The second light-hole miniband of a GaAs/AlGaAs superlattice with ten layers in 31 nm

At zero in-plane momentum, a light hole's envelope u(z) has H = −(d/dz) p (d/dz) + V, with p = (38.1/m) meV nm² for a relative mass m. These model layers repeat without end:

layer | material | d (nm) | V (meV) | m
1 | Al0.3Ga0.7As | 2.5 | 150 | 0.12
2 | GaAs | 4 | 0 | 0.09
3 | Al0.4Ga0.6As | 1 | 200 | 0.13
4 | GaAs | 3 | 0 | 0.09
5 | Al0.2Ga0.8As | 1 | 100 | 0.11
6 | GaAs | 5 | 0 | 0.09
7 | Al0.2Ga0.8As | 1.5 | 100 | 0.11
8 | GaAs | 5 | 0 | 0.09
9 | Al0.3Ga0.7As | 3 | 150 | 0.12
10 | GaAs | 5 | 0 | 0.09

Enclose miniband 2 for all Bloch vectors, in meV.

All bounds are rounded outwards (lower ones down, upper ones up). Widths, gaps and percentages come from the printed bounds.

A free (Neumann) cut lets u jump, so it can only lower the levels. A hard (Dirichlet) one forces u = 0, and can only raise them. Neither leaves any dependence on the Bloch vector. Cutting all ten interfaces leaves boxes with levels V + p(jπ/d)², from j = 0 if free and j = 1 if hard. Here p ≈ 317.5, 423.3, 293.1, 423.3, 346.36, 423.3, 346.36, 423.3, 317.5, 423.3 and pπ²/d² ≈ 501.4, 261.1, 2893, 464.2, 3418, 167.1, 1519, 167.1, 348.2, 167.1. Rounded outwards, the free levels start 0, 0, 0 and the hard ones 168, 168, 168.

Cutting through the middles of layers 1, 3, 5, 7 and 9 leaves five wells.

between layers | lowest free levels ≥ | lowest hard levels ≤
1 and 3 | 41.0 | 116.3
3 and 5 | 33.9 | 230.4
5 and 7 | 17.9, 143.9 | 100.3
7 and 9 | 29.7, 150.7 | 77.5, 314.0
9 and 1 | 39.7 | 68.5, 278.9

Sorted, these put miniband 2 in [29.7, 77.5] and miniband 3 above 33.9, which doesn't separate them.

Each level is certified by a count. A layer's solution with end values u and w gives ⟨H − E⟩ = a(u² + w²) − 2buw, where q = √(|E − V|/p), a = pq cot qd and b = pq/sin qd (hyperbolic if E < V). Adding these forms gives an exact Schur complement, a cyclic matrix in which neighbouring interfaces couple by −b (the last by +b if u is antiperiodic). So the levels below E number Σ ⌊qd/π⌋, over layers with E > V, plus that matrix's negative pivots (Wittrick–Williams).

By Floquet theory the bottom of miniband 2 is the second antiperiodic level. At E = 42.7, with p and q unrounded in the later columns:

layer | E − V | q | qd | a | b
1 | −107.3 | 0.5813 | 1.453 | 205.92 | 91.29
2 | 42.7 | 0.3176 | 1.270 | 41.65 | 140.75
3 | −157.3 | 0.7326 | 0.733 | 343.73 | 268.41
4 | 42.7 | 0.3176 | 0.953 | 95.58 | 164.96
5 | −57.3 | 0.4067 | 0.407 | 365.26 | 336.99
6 | 42.7 | 0.3176 | 1.588 | −2.31 | 134.47
7 | −57.3 | 0.4067 | 0.610 | 258.87 | 217.18
8 | 42.7 | 0.3176 | 1.588 | −2.31 | 134.47
9 | −107.3 | 0.5813 | 1.744 | 196.21 | 66.57
10 | 42.7 | 0.3176 | 1.588 | −2.31 | 134.47

From the interface before layer 1, the diagonal is 203.61, 247.57, 385.38, 439.31, 460.84, 362.95, 256.56, 256.56, 193.90, 193.90 and the corner entry 134.47. These rounded entries have pivots 204, 207, 290, 190, 318, 5.8, −2861, 273, 128, 2.2, of the same signs as the exact ones, so the count is 0 + 1 = 1 and the bottom is above 42.7.

The top of miniband 2 is the second periodic level. At E = 48.1:

layer | E − V | q | qd | a | b
1 | −101.9 | 0.5665 | 1.416 | 202.369 | 92.735
2 | 48.1 | 0.3371 | 1.348 | 32.282 | 146.303
3 | −151.9 | 0.7199 | 0.720 | 342.043 | 269.212
4 | 48.1 | 0.3371 | 1.011 | 89.376 | 168.376
5 | −51.9 | 0.3871 | 0.387 | 363.493 | 337.862
6 | 48.1 | 0.3371 | 1.685 | −16.425 | 143.639
7 | −51.9 | 0.3871 | 0.581 | 256.294 | 218.427
8 | 48.1 | 0.3371 | 1.685 | −16.425 | 143.639
9 | −101.9 | 0.5665 | 1.700 | 192.302 | 68.020
10 | 48.1 | 0.3371 | 1.685 | −16.425 | 143.639

From the interface before layer 1, the diagonal is 185.944, 234.651, 374.325, 431.419, 452.869, 347.068, 239.869, 239.869, 175.877, 175.877 and the corner entry −143.639. These rounded entries have pivots 186, 188, 261, 153, 268, −78.7, 502, 145, 33.4, −0.57, of the same signs as the exact ones, so the count is 0 + 2 = 2 and the top is below 48.1.

Bisecting on the same count gives the levels for each choice of cut:

cut at | bottom ≥ | top ≤ | excess over the last row's width | time
every interface | 0 | 168 | 3082% | –
every barrier | 29.7 | 77.5 | 805% | 0.6 s
middle of layer 1 only | 42.21 | 49.47 | 38% | 0.2 s on average
middle of layer 2 only | 42.77 | 48.70 | 12% | –
middle of layer 3 only | 41.77 | 48.28 | 23% | –
middle of layer 4 only | 42.21 | 48.08 | 11% | –
middle of layer 5 only | 38.70 | 48.15 | 79% | –
middle of layer 6 only | 27.8 | 49.2 | 305% | –
middle of layer 7 only | 32.3 | 48.5 | 207% | –
middle of layer 8 only | 42.09 | 48.07 | 13% | –
middle of layer 9 only | 42.33 | 48.69 | 20% | –
middle of layer 10 only | 42.63 | 49.47 | 30% | –
no cut | 42.79 | 48.07 | – | 0.2 s

The free cut in layer 7 loses about 10 at the bottom. Adding γu² just after it and subtracting γu² just before it changes nothing in the uncut crystal, but makes the bound 41.19 at γ = 100, 42.79 at γ = 200 and 41.80 at γ = 410 meV nm. These γ are chosen from the uncut crystal's edge state, as about half, once and twice its p(du/dz)/u ≈ 204 there.

With no cut, the bottom is also at most 42.80 and the top at least 48.06, so the width lies in [5.26, 5.28]. Miniband 1 ends in [27.56, 27.57], so the gap below lies in [15.22, 15.24]. Miniband 3 starts in [49.54, 49.55], so the gap above lies in [1.47, 1.49].